Gap of a valence-bond solid of spins 2 and 3

An infinite chain repeats the sites A, B, C, D, of spins 2, 2, 3, 3. H = Σhᵢ has P(4) on AB, P(3) + (1/2)P(4) + (1/3)P(5) on BC, P(4) + (1/2)P(5) + (1/3)P(6) on CD and P(3) + (1/2)P(4) + (1/3)P(5) on DA, where P(J) projects two neighbours on total spin J. Bound the bulk gap Δ.

All bounds are rounded outwards (lower ones down, upper ones up). The percentage width comes from the printed bounds, as does the percentage after “at least”, which is rounded down.

The ground state Ω has n = 1, 3, 3, 3 spin-½ singlets on AB, BC, CD, DA, which caps J at 3, 2, 3, 2, and is unique by the AKLT argument. With x = Sᵢ·Sᵢ₊₁:
AB: J = 0, 1, 2, 3, 4 has x = −6, −5, −3, 0, 4, so h = (x + 6)(x + 5)(x + 3)x/2520
BC, DA: J = 1, 2, 3, 4, 5 has x = −8, −6, −3, 1, 6, so h = (x + 8)(x + 6)(34x² − 265x + 411)/22680
CD: J = 0, 1, 2, 3, 4, 5, 6 has x = −12, −11, −9, −6, −2, 3, 9, so h = (x + 12)(x + 11)(x + 9)(x + 6)(293x² − 3659x + 9330)/44906400

Upper bounds. The single mode ΣuᵢSᵢᶻΩ is orthogonal to Ω. Sᵢᶻ raises a bond's total spin J by at most 1, so the bond costs K|uᵢ − uᵢ₊₁|², with K the product of the top J's probability, the mean squared matrix element and the first penalty. Correlations are ⟨SᵢᶻSⱼᶻ⟩ = (Sᵢ+1)(Sⱼ+1)/3 times −n/(n+2) for each bond between.
bond | J: probability | squared element | K | −n/(n+2)
AB | 0: 1/10, 1: 27/100, 2: 7/20, 3: 7/25 | 3 → 4: 3/7 | 3/25 | −1/3
BC | 1: 3/5, 2: 2/5 | 2 → 3: 6/5 | 12/25 | −3/5
CD | 0: 1/7, 1: 12/35, 2: 12/35, 3: 6/35 | 3 → 4: 11/7 | 66/245 | −3/5
DA | 1: 3/5, 2: 2/5 | 2 → 3: 6/5 | 12/25 | −3/5
For uᵢ = (−1)ⁱ a cell has energy 6612/1225 and squared norm 1406/29, so Δ ≤ 0.112. Multiplying uᵢ by 1, 1, 2, 2 on A, B, C, D changes these to 16452/1225 and 3606/29, so Δ ≤ 0.109. Optimizing a plane wave that alters Ω's matrix-product tensors on 1, 2 sites (34, 180 parameters, 0.1 s) gives Δ ≤ 0.102, 0.0726 at a phase per cell of 0. On 1 site, waves with Sᶻ = 0, 1, 2 give 0.102, 0.102, 0.322.

On three sites the penalized spins of the two bonds overlap by 6j symbols. The lowest sectors of h₁ + h₂ with several states in which both bonds can be penalized:
sites | total spin | bond spins | overlaps | least nonzero level
ABC | 3 | 4 × 3,4,5 | [[√385/35,√55/35,√5/70]] | 5880E⁴ − 16660E³ + 14678E² − 5141E + 627 = 0, E = 0.3286
ABC | 4 | 4 × 3,4,5 | [[√231/21,3/7,1/√84]] | 3528E⁴ − 9996E³ + 7810E² − 2123E + 165 = 0, E = 0.1301
ABC | 5 | 4 × 3,4,5 | [[√91/14,√91/14,1/√14]] | 168E³ − 476E² + 355E − 73 = 0, E = 0.3483
BCD | 2 | 3,4,5 × 4 | [[√385/35], [√55/35], [√5/70]] | 5880E⁴ − 16660E³ + 14678E² − 5141E + 627 = 0, E = 0.3286
BCD | 3 | 3,4,5 × 4,5 | [[√77/14,√77/21], [1/2,1/7], [1/7,1/42]] | 0.06454
BCD | 4 | 3,4,5 × 4,5,6 | [[√231/154,2/3,√286/66], [69√55/770,4√105/105,√(13/2310)], [3√2145/385,√455/210,1/√6930]] | 0.2720
DAB has the same least levels as ABC.
CDA has the same least levels as BCD.
Over all sectors, listed or not, the nonzero levels are at least 0.13 on ABC and DAB; 0.0645 on BCD and CDA. As H² ≥ Σ(hᵢ + hᵢ₊₁)² − Σhᵢ², and h² is at most its largest weight times h, H² ≥ γH holds with γ, set by CD, equal to 0.0645 + 0.0645 − 1, which is not positive.

Lower bounds. Let εₘ be the least nonzero level of m consecutive terms with open ends. Terms more than 1 apart commute, so their products are ≥ 0, and ‖h‖ ≤ 1. Squaring the block and adding its translates, as Knabe did, then gives Δ ≥ (mεₘ − 1)/(m − 1), which no length below makes positive. More flexibly, a semidefinite program makes Σᵢⱼhᵢhⱼ/(m − |i − j|) − γΣhᵢ/m + Y⊗1 − 1⊗Y ≥ 0 on the block, where Y acts on the excited states of m − 1 terms, within each total spin. Over all translates Y cancels and only distant products are missing, so H² ≥ γH and Δ ≥ γ.
m | largest matrix | εₘ ≥ | its total spin and sites | unknowns in Y | γ | seconds
2 | 5 | 0.0645 | 3, BCD | 10 | fails (≈ −0.65) | 0.08
3 | 22 | 0.0583 | 1, BCDA | 206 | fails (≈ −0.055) | 0.4
4 | 120 | 0.0704 | 3, ABCDA | 4585 | 0.0442 | 25

What mattered at m = 4. Each version of that inequality is limited by a worst block state (uncertified), whose products at distance 0, 1, … add up to about the best γ, in units of its energy. With Y = 0 it has 18, 32, 32, 18% of its energy on successive terms (averaged over degenerate states), whereas Y forces equal shares, on average over where the block starts.
version | % of its energy in the leading parts of h | products by distance | γ
Y = 0 | CD(4): 28, BC(3): 19, DA(3): 19, AB(4): 13, the rest: 21 | 0.893, −1.137, 0.102, 0.003 | none
no products beyond distance 1 | CD(4): 24, AB(4): 19, BC(3): 18, DA(3): 18, the rest: 21 | 0.895, −1.125 | none
full | CD(4): 33, BC(3): 19, DA(3): 19, AB(4): 14, the rest: 15 | 0.9245, −1.0357, 0.1458, 0.0096 | 0.0442

So 0.0442 ≤ Δ ≤ 0.0726, a width of 39% of the upper bound. The bound from the best explicit u above is too high by at least 50%.